He₂³⁺ at a bond length of 0.3: a two-sided bound from Temple's inequality, and the terms that raise the lower bound

An electron moves around two fixed nuclei on the z axis: A, of charge 2, at z = −0.15, and B, of charge 2, at z = 0.15. Its distances are a from A and b from B. E is the ground-state energy. In atomic units, without the constant Coulomb energy between A and B,
  H = −∇²/2 + V, with V = −2/a − 2/b.
The task is to bound E from both sides, without a basis set. Proved bounds are rounded outwards at each step, starting from unrounded values. The window and the final percentages come from the printed energies, and a number after “at most” is rounded up.

Use the prolate spheroidal coordinates λ = 10(a + b)/3 and μ = 10(a − b)/3, and let p = λ² − μ², so that λ ≥ 1, −1 ≤ μ ≤ 1 and V = −80λ/(3p). The lowest state is unique and has no nodes, so it is a function of λ and μ that is even in μ. With Δ = ∇²,
  |∇λ|² = 400(λ² − 1)/(9p), |∇μ|² = 400(1 − μ²)/(9p), ∇λ·∇μ = 0, Δλ = 800λ/(9p), Δμ = −800μ/(9p).

Let E₁ be the next level among states of this form, or the start of their continuum if there is none. On these states (H − E)(H − E₁) ≥ 0, as no level lies between. For a trial state with mean ⟨H⟩ < E₁ and variance σ² = ⟨H²⟩ − ⟨H⟩², that gives
  ⟨H⟩ − σ²/(E₁ − ⟨H⟩) ≤ E ≤ ⟨H⟩ (Temple's inequality).
E₁ may be replaced by a proved lower bound that is still above ⟨H⟩, but not by a variational estimate, which is too high. So first bound E₁ from below.

In every state of this symmetry ⟨1/a⟩ = ⟨1/b⟩, so both nuclei may be put at A. Dropping the condition on parity can then only lower each level. The result is hydrogen-like, with levels −8/n², and among all states with this angular momentum about the axis there is one with n = 1 below those with n = 2. This proves E₁ ≥ −2.

So use E₁ ≥ −2. Now take ψ = P exp(−S). For any function g,
  H(g exp(−S)) = (Wg + ∇S·∇g − Δg/2) exp(−S), with W = V + ΔS/2 − |∇S|²/2.
The variance is the mean square of Hψ/ψ − ⟨H⟩, the deviation of the local energy. Each round shows how much of it lies in a few regions, but chooses its term by scanning a fixed list of 10 terms for P and 2 for S. A constant in a denominator is tried at two values, and the better is used. Terms are ranked by the lower bound that they give. The best term, one of the next four, the one with the lowest ⟨H⟩ and a few drawn at random are shortlisted and optimized more thoroughly, and the best of them is kept. A large variational calculation, which is no part of the proof, is done first to set the regions and the constants, to measure gains and to judge when to stop.
The tables below are only computed. Those of the shortlists use unrounded values, and leave out near-ties with the best. For each state that is kept, P is optimized again after S is rounded, and ⟨H⟩ and σ² are enclosed by quadrature with rigorous error bounds.

Start with S = 0.53λ and P = 1. The local energy is
  W = −2809(λ² − 1)/(450p) − 28λ/(9p),
so its mean and variance follow from those of its terms, which are shown rounded:
  term | mean | covariances with the terms so far
  (λ² − 1)/p | 0.84616 | 0.033509
  λ/p | 0.44846 | −0.039313, 0.094546
Then ⟨H⟩ ≈ −6.6771 and σ² ≤ 0.694. Temple's correction is at most 0.694/4.67 ≤ 0.149, which proves −6.827 ≤ E ≤ −6.677.

Round 1. Of four regions, which may overlap, those with the most variance are:
  region | probability | share of σ² | mean deviation there
  min(a, b) < 0.15 | 11% | 71% | −0.1
  λ < 1.4 | 9% | 71% | 0.9
  μ² < 0.006 | 8% | 9% | 0.47
With S = αλ, some shortlisted terms for P have these values of ∇S·∇g − Δg/2:
  g = μ²: 400(3μ² − 1)/(9p)
  g = μ⁶: 400(7μ⁶ − 5μ⁴)/(3p)
With all the parameters optimized again for each shortlisted term:
  term | its coefficient | ⟨H⟩ | σ² | lower bound
  μ² in P | 0.051 | −6.68038 | 0.0471 | −6.6904
  1/(5 + λ + μ) + 1/(5 + λ − μ) in P | −8.8 | −6.66226 | 0.260 | −6.7181
  μ⁶ in P | 0.017 | −6.67969 | 0.394 | −6.7639
Keep μ² in P. Rounded, S = 0.51λ and P = 1 + 0.05μ².
Then ⟨H⟩ ≈ −6.680756 and σ² ≤ 0.0455. Temple's correction is at most 0.0455/4.68 ≤ 0.00973, which proves −6.69049 ≤ E ≤ −6.68075.

Round 2. Of four regions, which may overlap, those with the most variance are:
  region | probability | share of σ² | mean deviation there
  min(a, b) < 0.15 | 10% | 20% | −0.09
  λ < 1.4 | 8% | 11% | 0.05
  λ > 5.42 | 10% | 33% | 0.38
With S = αλ, some shortlisted terms for P have these values of ∇S·∇g − Δg/2:
  g = λ: (400α(λ² − 1) − 400λ)/(9p)
  g = μ²/λ: (−400/λ + 400μ²/λ³ + 400αμ²/λ² + 1200μ²/λ − 400αμ²)/(9p)
  g = λ³: (1200(λ − 2λ³) + 1200α(λ⁴ − λ²))/(9p)
  g = μ⁴: 800(5μ⁴ − 3μ²)/(9p)
  g = 1/(2 + λ): (400α(1 − λ²)/(2 + λ)² + 400λ/(2 + λ)² + 400(1 − λ²)/(2 + λ)³)/(9p)
With all the parameters optimized again for each shortlisted term:
  term | its coefficient | ⟨H⟩ | σ² | lower bound
  λ in P | 0.14 | −6.6851653 | 0.00814 | −6.686903
  μ²/λ in P | −0.012 | −6.6817758 | 0.0358 | −6.68942
  λ³ in P | −0.00032 | −6.6835396 | 0.0293 | −6.68980
  μ⁴ in P | no gain (meaning under about 1% of what is left to gain)
  1/(2 + λ) in P | −0.31 | −6.6858890 | 4.98×10⁻⁴ | −6.685995
  μ⁴ in S | no gain
  1/(5 + λ + μ) + 1/(5 + λ − μ) in P | −0.67 | −6.6858969 | 6.60×10⁻⁴ | −6.686038
Keep 1/(2 + λ) in P, although 1/(5 + λ + μ) + 1/(5 + λ − μ) in P gives a lower ⟨H⟩. Rounded, S = 0.537λ and P = 1 + 0.0466μ² − 0.307/(2 + λ).
Then ⟨H⟩ ≈ −6.68589564 and σ² ≤ 4.68×10⁻⁴. Temple's correction is at most 4.68×10⁻⁴/4.68 ≤ 1.00×10⁻⁴, which proves −6.6859957 ≤ E ≤ −6.6858956.

Round 3. Of four regions, which may overlap, those with the most variance are:
  region | probability | share of σ² | mean deviation there
  min(a, b) < 0.15 | 11% | 25% | −0.004
  λ < 1.4 | 8% | 24% | −0.010
  λ > 5.42 | 9% | 38% | 0.041
With all the parameters optimized again for each shortlisted term:
  term | its coefficient | ⟨H⟩ | σ² | lower bound
  μ²/λ in P | −0.0012 | −6.68588533 | 4.68×10⁻⁴ | −6.6859853
  μ² in S | −0.027 | −6.68589427 | 3.18×10⁻⁴ | −6.6859621
  λ³ in P | −0.000046 | −6.68591576 | 3.22×10⁻⁴ | −6.6859845
  λ in P | −0.025 | −6.68593348 | 1.61×10⁻⁴ | −6.6859678
  1/(5 + λ + μ) + 1/(5 + λ − μ) in P | −0.28 | −6.68593628 | 1.49×10⁻⁴ | −6.6859681
  μ⁴ in P | 0.00057 | −6.68588896 | 4.25×10⁻⁴ | −6.6859797
Keep μ² in S, although 1/(5 + λ + μ) + 1/(5 + λ − μ) in P gives a lower ⟨H⟩. Rounded, S = 0.537λ − 0.03μ² and P = 1 + 0.0185μ² − 0.304/(2 + λ).
Then ⟨H⟩ ≈ −6.68589931 and σ² ≤ 2.96×10⁻⁴. Temple's correction is at most 2.96×10⁻⁴/4.68 ≤ 6.33×10⁻⁵, which proves −6.6859627 ≤ E ≤ −6.6858993.
In one more round, the computed lower bound comes within the search's tolerance of the large calculation's E, and the search stops without proving it.

The window is 6.3×10⁻⁵ wide, at most 9.5×10⁻⁶ of the binding energy below the continuum at 0. The large variational calculation gives E ≈ −6.6859389 and E₁ ≤ −1.77 (computed). So 38% of the window lies below E, and a better bound on E₁ could cut Temple's correction by at most 5%.